Low levels of a power plus a logarithm in six dimensions, bounded by tangent power laws

In the continuum in six dimensions, H = −∇² + V(r) (ħ = 1, mass ½), with V(r) = r² + 15 ln r. A level (n,ℓ) has n radial nodes and angular momentum ℓ. Bound (0,0), (0,1), (1,0), (0,2), (0,3), (0,4), (2,1), (1,3) and (3,0), with errors relative to each level's kinetic energy.

Bounds are rounded outwards (lower ones down, upper ones up). Errors and gaps come from the printed numbers.

Here V′ = 15/r + 2r is positive, and V″ = 2 − 15/r². If V is a convex function of h(r), each tangent c + a h lies below V and bounds every level from below, by min–max. Concavity gives upper bounds. Any contact radius t is valid. The tables round the best t, and give the tangent's a and c, the level in the potential a h, and the bound that results. Errors are measured from the middle of the node count's intervals, in the last table.

For h = −1/r, rV″ + 2V′ = 15/r + 6r is positive, so V is convex in h. Then a = 15t + 2t³ and c = 15 + 3t² + 15 ln(t). The Coulomb levels give E ≥ c − 0.25a²/N², with N = n + ℓ + 2.5. This is best where t³V′ = 15t² + 2t⁴ equals 2N².
level | N | t | a | c | level of a h | lower | error
(0,0) | 2.5 | 0.87 | 14.367 | 15.182 | −8.256 | 6.92 | 18%
(0,1) | 3.5 | 1.17 | 20.753 | 21.462 | −8.790 | 12.67 | 14%
(1,0) | 3.5 | 1.17 | 20.75 | 21.46 | −8.79 | 12.6 | 41%
(0,2) | 4.5 | 1.45 | 27.847 | 26.88 | −9.57 | 17.3 | 12%
(0,3) | 5.5 | 1.7 | 35.326 | 31.63 | −10.31 | 21.3 | 11%
(0,4) | 6.5 | 1.94 | 43.70 | 36.23 | −11.30 | 24.9 | 9.7%
(2,1) | 5.5 | 1.7 | 35.326 | 31.63 | −10.31 | 21.3 | 46%
(1,3) | 6.5 | 1.94 | 43.70 | 36.23 | −11.30 | 24.9 | 26%
(3,0) | 5.5 | 1.7 | 35.326 | 31.63 | −10.31 | 21.3 | 60%

For h = r², rV″ − V′ = −30/r is negative, so V is concave in h. Then a = 7.5/t² + 1 and c = 15 ln(t) − 7.5. The oscillator gives E ≤ c + M√a, with M = 4n + 2ℓ + 6. This is best where t³V′ = 15t² + 2t⁴ equals 0.5M².
level | M | t | a | c | level of a h | upper | error
(0,0) | 6 | 1.03 | 8.0695 | −7.057 | 17.044 | 9.99 | 17%
(0,1) | 8 | 1.32 | 5.3044 | −3.336 | 18.425 | 15.09 | 12%
(1,0) | 10 | 1.58 | 4.004 | −0.64 | 20.01 | 19.4 | 27%
(0,2) | 10 | 1.58 | 4.0043 | −0.639 | 20.011 | 19.38 | 8.7%
(0,3) | 12 | 1.82 | 3.2642 | 1.483 | 21.681 | 23.17 | 6.6%
(0,4) | 14 | 2 | 2.8750 | 2.897 | 23.738 | 26.64 | 5.2%
(2,1) | 16 | 2.3 | 2.418 | 4.99 | 24.88 | 29.9 | 23%
(1,3) | 16 | 2.3 | 2.418 | 4.99 | 24.88 | 29.9 | 13%
(3,0) | 18 | 2.4 | 2.302 | 5.63 | 27.31 | 33.0 | 27%

For h = ln r, rV″ + V′ = 4r is positive, so V is convex in h. Then a = 15 + 2t² and c = t² − 2t² ln(t). By scaling, E ≥ c + a[ε − ½ ln a], where ε is a node-count bound for −∇² + ln r.
level | ε | t | a | c | level of a h | lower | error
(0,0) | 1.8443 | 0.94 | 16.767 | 0.9929 | 7.2868 | 8.27 | 2.8%
(0,1) | 2.1578 | 1.24 | 18.075 | 0.876 | 12.843 | 13.71 | 3.1%
(1,0) | 2.2758 | 1.36 | 18.6992 | 0.712 | 15.176 | 15.88 | 7.9%
(0,2) | 2.3962 | 1.51 | 19.5602 | 0.4008 | 17.7891 | 18.18 | 3.3%
(0,3) | 2.5887 | 1.76 | 21.195 | −0.405 | 22.505 | 22.10 | 3.3%
(0,4) | 2.75 | 1.98 | 22.841 | −1.436 | 27.083 | 25.64 | 3.3%
(2,1) | 2.739 | 1.97 | 22.762 | −1.382 | 26.778 | 25.3 | 14%
(1,3) | 2.8136 | 2.1 | 23.82 | −2.13 | 29.26 | 27.1 | 9.0%
(3,0) | 2.8144 | 2.1 | 23.82 | −2.13 | 29.28 | 27.1 | 17%

A validated node count gives the true levels. They are shown with the gap between the best bounds above, the uncertified kinetic energy and mean radius, and the local power 1 + rV″/V′ there:
level | E between | envelope gap | ⟨T⟩ | ⟨r⟩ | power
(0,0) | 8.506 and 8.507 | 20% | 8.58 | 0.983 | 0.23
(0,1) | 14.000 and 14.001 | 15% | 9.26 | 1.27 | 0.35
(1,0) | 16.665 and 16.666 | 35% | 10.0 | 1.47 | 0.45
(0,2) | 18.514 and 18.515 | 12% | 10.0 | 1.54 | 0.48
(0,3) | 22.457 and 22.458 | 9.9% | 10.8 | 1.78 | 0.59
(0,4) | 26.031 and 26.032 | 8.5% | 11.7 | 2.01 | 0.70
(2,1) | 27.03 and 27.04 | 37% | 12.6 | 2.09 | 0.74
(1,3) | 28.23 and 28.24 | 22% | 12.6 | 2.15 | 0.76
(3,0) | 29.36 and 29.37 | 44% | 13.5 | 2.25 | 0.81

Of the eight steps between these levels in order of energy, the envelopes prove (0,0) < (0,1), (0,1) < (1,0), (0,2) < (0,3) and (0,3) < (0,4).